The mixture A₃BC in a two-dimensional trap, with Coulomb forces

Three bosons A of mass 2, one particle B of mass 6 and one particle C of mass 3 move in ℝ², each with p²/2m + ½mx² (ħ = ω = 1). A pair at distance r has V = 9/r for AA, V = 3/r for AB, V = 9/r for AC and V = 3/r for BC. E is the ground-state energy.

Bounds, including those on the pairs' levels, are rounded outwards (lower ones down, upper ones up). The gap and its percentage come from the printed numbers.

The total mass is 6 + 6 + 3 = 15. Post's identity makes H − 1 a sum of pair terms ½wp² + ½kr² + V, with k = mm′/15 and w = (m + m′)²/(15mm′). Bazley's projection certifies their levels.
pair | number | k | w | √(wk) | first order | level ≥
AA | 3 | 4/15 | 4/15 | 0.2667 | 0.2667 + 15.9521 | 4.4076
AB | 3 | 4/5 | 16/45 | 0.5333 | 0.5333 + 6.5124 | 3.3536
AC | 3 | 2/5 | 5/18 | 0.3333 | 0.3333 + 17.4746 | 5.0696
BC | 1 | 6/5 | 3/10 | 0.6000 | 0.6000 + 7.5199 | 3.8301
So E ≥ 1 + 3 × 4.4076 + 3 × 3.3536 + 3 × 5.0696 + 3.8301 = 43.3225.

The internal kinetic energy of A₃ can be reshared, since any normalized mix of pᵢ − P/N, pⱼ − P′/N′ and two species' relative momentum is conjugate to r, with P and P′ their total momenta. A share s from N bosons of total mass M gives like pairs w = 4s/M, and n unlike pairs √w = Σ√(s(N − 1)²/Mn) + √((M + M′)²/15MM′n). A gives 0.41 (was 2/5) to AA, 0.39 (was 2/5) to AB and 0.2 (was 1/5) to AC (0.59 s to optimize).
pair | w, rounded down | √(wk) | first order | level ≥
AA | 0.41 × 2/3 ≥ 0.27333 | 0.2700 | 0.2700 + 15.8540 | 4.4104
AB | [√(0.39 × 2/9) + √(4/45)]² ≥ 0.35109 | 0.5300 | 0.5300 + 6.5330 | 3.3508
AC | [√(0.2 × 2/9) + √(1/10)]² ≥ 0.27777 | 0.3333 | 0.3333 + 17.4748 | 5.0696
BC | 3/10 ≥ 0.30000 | 0.6000 | 0.6000 + 7.5199 | 3.8301
Now E ≥ 1 + 3 × 4.4104 + 3 × 3.3508 + 3 × 5.0696 + 3.8301 = 43.3225.

From above take exp(−½Σar²), with a = −0.097 for AA, 0.54 for AB, −0.096 for AC and 0.64 for BC. A pair has ⟨r²⟩ = R and ⟨1/r⟩ = √(π/R), where R is its resistance in a network of conductances a. Modes within A have stiffness −3 × 0.097 + 1 × 0.54 − 1 × 0.096 = 0.153. Energies are rounded up.
pair | R | (1/2)a(1/m + 1/m′) | (1/2)kR | ⟨V⟩ | all such pairs
AA | 2/0.153 ≈ 13.072 | −0.0485 | 1.7430 | 4.4122 | 18.3201
AB | (2/3)/0.153 + 1/1.0964 ≈ 5.2694 | 0.1800 | 2.1078 | 2.3165 | 13.8129
AC | (2/3)/0.153 + 1/0.170761 ≈ 10.2134 | −0.0400 | 2.0427 | 4.9916 | 20.9829
BC | 1/0.28973 ≈ 3.4515 | 0.1600 | 2.0709 | 2.8622 | 5.0931
With the centre of mass, E ≤ 59.2090.

So 43.3225 ≤ E ≤ 59.2090. The gap 15.8865 is 42% of the trial state's Σ|⟨V⟩| = 38.0, and resharing gained nothing. Gaussians of the unrounded widths overshoot the reshared levels by totals of 5.2658 for AA, 3.3204 for AB, 5.9349 for AC and 1.1465 for BC, leaving 0.2189 for the trial state's extra kinetic energy and rounding.

Scaling every V gives:
V for AB | A's share to AB | Post | reshared | upper
0.6/r | 0.37 | 17.663 | 17.664 | 21.663
12/r | 0.4 | 102.434 | 102.434 | 146.478